Consistent marginals for the spin-(½, 1) Heisenberg chain with a field along z

Each cell n ∈ ℤ has spins aₙ and bₙ of lengths ½ and 1 (ħ = 1), and

H = Σₙ [aₙ·bₙ + bₙ·aₙ₊₁ − 0.25 (aᶻₙ + bᶻₙ)].

Bound the ground-state energy per cell, e, by requiring a cluster's density matrix to look translation invariant.

Gaps and percentages come from the printed, rounded numbers, unless stated otherwise.

On the consecutive sites b₁, a₂, b₂, a₃, b₃, a₄, b₄ (written b₁…b₄), sharing each term equally among its copies gives

K = (1/3) (a₂·b₂ + a₃·b₃ + a₄·b₄ + b₁·a₂ + b₂·a₃ + b₃·a₄) − (1/12) (aᶻ₂ + aᶻ₃ + aᶻ₄) − (1/16) (bᶻ₁ + bᶻ₂ + bᶻ₃ + bᶻ₄),

whose translates add up to H. The lowest sectors of K begin at −1.498 for total Sᶻ = ½ (131 states), −1.553 for 3/2 (101) and −1.6083 for 5/2 (59). So e ≥ −1.6083 (bounds are verified and rounded outwards). Averaged over translations, the true state has the same reduced density matrix (marginal) on b₁…b₃ and b₂…b₄, and minimizing ⟨K⟩ under that condition raises the bound to −1.5811. To see what matters, each row below requires one more operator to have the same mean on all its copies in the cluster. Each was picked for its gain and simplicity, from up to 13 tried at that step.

operator | copies' means in the previous optimal density matrix | e ≥ | part of the full gain so far | lost if only this row is dropped (from unrounded values)
bᶻₙ | 0.88, 0.80, 0.80, 0.88 | −1.6012 | 26% | 61%
aₙ·bₙ | −0.63, −0.73, −0.84 | −1.5865 | 80% | 7%
bₙ·aₙ₊₁ | −0.748, −0.709, −0.738 | −1.5833 | 92% | 7%
aᶻₙ | −0.274, −0.290, −0.274 | −1.5829 | 93% | 1%
(aₙ·bₙ₊₁)(bₙ·aₙ₊₁) | 0.350, 0.333 | −1.5826 | 94% | 2%
(bₙ·aₙ₊₂)(aₙ₊₁·bₙ₊₁) | 0.333, 0.357 | −1.5820 | 97% | 2%

The multipliers of these conditions add terms that cancel between translates. Rounded, they give the certificate

K′ = 0.2 a₂·b₂ + 0.72 a₃·b₃ + 0.08 a₄·b₄ + 0.08 b₁·a₂ + 0.72 b₂·a₃ + 0.2 b₃·a₄ − 0.06 aᶻ₂ − 0.13 aᶻ₃ − 0.06 aᶻ₄ + 0.02 bᶻ₁ − 0.145 bᶻ₂ − 0.145 bᶻ₃ + 0.02 bᶻ₄ + 0.06 (a₂·b₃)(b₂·a₃) − 0.06 (a₃·b₄)(b₃·a₄) − 0.06 (b₁·a₃)(a₂·b₂) + 0.06 (b₂·a₄)(a₃·b₃).

The lowest sectors of K′ begin at −1.577 for total Sᶻ = ½, −1.58272 for 3/2 and −1.58273 for 5/2. So e ≥ −1.5828. The last row's −1.5820 uses the multipliers before rounding, and the full −1.5811 uses all the conditions, in separate certificates.

Matrix-product states of bond dimension χ give e ≤ −1.5725 (χ = 2), −1.5789 (χ = 4) and −1.5790 (χ = 8 to 32). The best product state found has −1.1250, so the correlation energy is about 0.4540. The table's three lower bounds impose no condition, equal means for the terms of H, and equal marginals. The gap from the third to −1.5790 is given relative to the correlation energy.

best cluster tried of each length | states | no condition | terms of H | marginals | gap | time
b₁a₂b₂ | 18 | −1.652 | −1.652 | −1.652 | 16% | 0.03 s
a₁…b₂ | 36 | −1.749 | −1.626 | −1.62501 | 10% | 0.04 s
b₁…b₃ | 108 | −1.621 | −1.590 | −1.5887 | 2.1% | 0.1 s
a₁…b₃ | 216 | −1.684 | −1.590 | −1.5876 | 1.9% | 0.2 s
b₁…b₄ | 648 | −1.6083 | −1.5829 | −1.5811 | 0.46% | 1 s

Hence −1.5811 ≤ e ≤ −1.5790. The lower bound comes from the marginals on b₁…b₄, by a separate certificate that is not printed. On b₁…b₄, operators outside H close 46% of the gap left at −1.5829.

uncertified mean | optimum on 7 spins | trial state
aₙ·bₙ | −0.728 | −0.727
bₙ·aₙ₊₁ | −0.728 | −0.727
aᶻₙ | −0.288 | −0.292
bᶻₙ | 0.788 | 0.792
(aₙ·bₙ₊₁)(bₙ·aₙ₊₁) | 0.340 | 0.329
(bₙ·aₙ₊₂)(aₙ₊₁·bₙ₊₁) | 0.340 | 0.329

The optimum has entropy 0.75 bits on b₁…b₄ but 1.00 on b₁…b₃, a drop that no translation-invariant state can have.

With coefficient g on O = aᶻₙ + bᶻₙ, equal marginals within a₁…b₃ and freshly optimized trial states with χ ≤ 16 give:

g | e ≥ | e ≤ | product state | gap | ⟨O⟩ at the optimum | in the trial state
−0.125 | −1.5251 | −1.5165 | −1.0625 | 1.9% | 0.500 | 0.500
−0.25 | −1.5876 | −1.5790 | −1.1250 | 1.9% | 0.500 | 0.500
−0.375 | −1.6501 | −1.6415 | −1.1875 | 1.9% | 0.500 | 0.500
−0.5 | −1.7126 | −1.7040 | −1.2500 | 1.9% | 0.500 | 0.500
−0.75 | −1.8376 | −1.8290 | −1.3750 | 1.9% | 0.500 | 0.500